Randomly cut springs in a harmonic bcc lattice: the zero-point energy

Atoms of mass 1 (A) and 1/2 (B) on an infinite bcc lattice with A atoms at the corners of cubes and B atoms at their centres move in three dimensions. A spring along the unit vector d costs ½K(d·(x_i − x_j))², with K = 2 to first neighbours (4 springs per atom) and K = 1 to second neighbours (3 springs per atom). Independently, with probability 1/5, each spring is removed.
Bound the quantum ground-state energy per atom, e, with ħ = 1.

Bounds and ranges, including those in percent, are rounded outwards (lower ends down, upper ends up). Gaps and other percentages come from the printed bounds.

Let ξ = 1 or 0 be the factor on a spring's stiffness, so that ξ_k = ⟨ξᵏ⟩ = 0.8 for every k ≥ 1. With D the force-constant matrix in mass-weighted coordinates, e = ½ tr √D per atom. This is 4.7421 to 4.7432 if every ξ = 1, and 0 if every ξ = 0. It is jointly concave in the ξ's and, as a trace norm, jointly convex in their square roots. By Jensen's inequality, the uniform crystal with ξ = 0.8 gives e ≤ 4.243, and that with ξ = 0.64 = ⟨√ξ⟩² gives e ≥ 3.793. The latter is also the energy of two pure domains, up to rounding.

At most μ₀ = 3 modes per atom can have ω > 0. The moments μ_k = tr Dᵏ per atom are sums over closed walks on the springs. Staying on one has the weight K(1/m_i + 1/m_j), and stepping to another at the same atom ±K/m times the cosine of their angle. Using one spring j times brings a factor ξ_j:
μ₁ = 33ξ₁ = 26.4
μ₂ = 174ξ₂ + (925/3)ξ₁² = 5048/15
μ₃ = 972ξ₃ + 4866ξ₁ξ₂ + 2288ξ₁³ = 5063.296
μ₄ = 5592ξ₄ + 35888ξ₁ξ₃ + (499561/27)ξ₂² + (2038978/27)ξ₁²ξ₂ + (306112/27)ξ₁⁴ ≈ 82592.26

Now 2e sums ω over the modes, and μ_k sums ω²ᵏ. By Hölder's inequality, e ≤ ½√(μ₀μ₁) ≤ 4.450 and e ≥ ½√(μ₁³/μ₂) ≥ 3.697. Polynomials that are nonnegative for ω ≥ 0 and have no odd power beyond ω, summed over the modes, do better:
(ω − 2)²(ω − 4)²(ω² + 12ω + 44) = ω⁶ − 48ω⁴ + 1200ω² − 3456ω + 2816 ≥ 0, so 6912e ≤ 2816μ₀ + 1200μ₁ − 48μ₂ + μ₃, or e ≤ 4.202.
ω(ω − 3)²(ω − 4)²(61ω³ + 854ω² + 4309ω + 8232) = 61ω⁸ − 3194ω⁶ + 64621ω⁴ − 762480ω² + 1185408ω ≥ 0, so 2370816e ≥ 762480μ₁ − 64621μ₂ + 3194μ₃ − 61μ₄, or e ≥ 4.013.

Such polynomials with n double roots need the moments up to μ_2n, and the best roots are Gauss nodes. The moments are exact, from an expansion in the fluctuations of ξ with the listed number of terms.
n | μ_2n/μ_(2n−1) | terms | e ≥ | e ≤ | gap/upper bound | seconds from n − 1 to n
2 | 16.3 | 12024 | 4.044 | 4.202 | 3.8% | 0.02
3 | 17.6 | 322152 | 4.121 | 4.175 | 1.3% | 0.8
In all, 4.121 ≤ e ≤ 4.175.

The random mixture lies 8.6% to 10.1% above two pure domains. At other probabilities, with n = 3:
probability | μ₁ | μ₂ | e ≥ | e ≤ | excess over domains
0.1 | 29.7 | 406.35 | 4.433 | 4.471 | 3.8% to 4.8%
0.25 | 24.75 | 303.9375 | 3.955 | 4.019 | 11.1% to 13.1%
0.5 | 16.5 | 1969/12 | 2.990 | 3.133 | 26.0% to 32.2%
0.75 | 8.25 | 3013/48 | 1.696 | 1.745 | 43.0% to 47.2%
0.9 | 3.3 | 1229/60 | 0.7219 | 0.7273 | 52.1% to 53.4%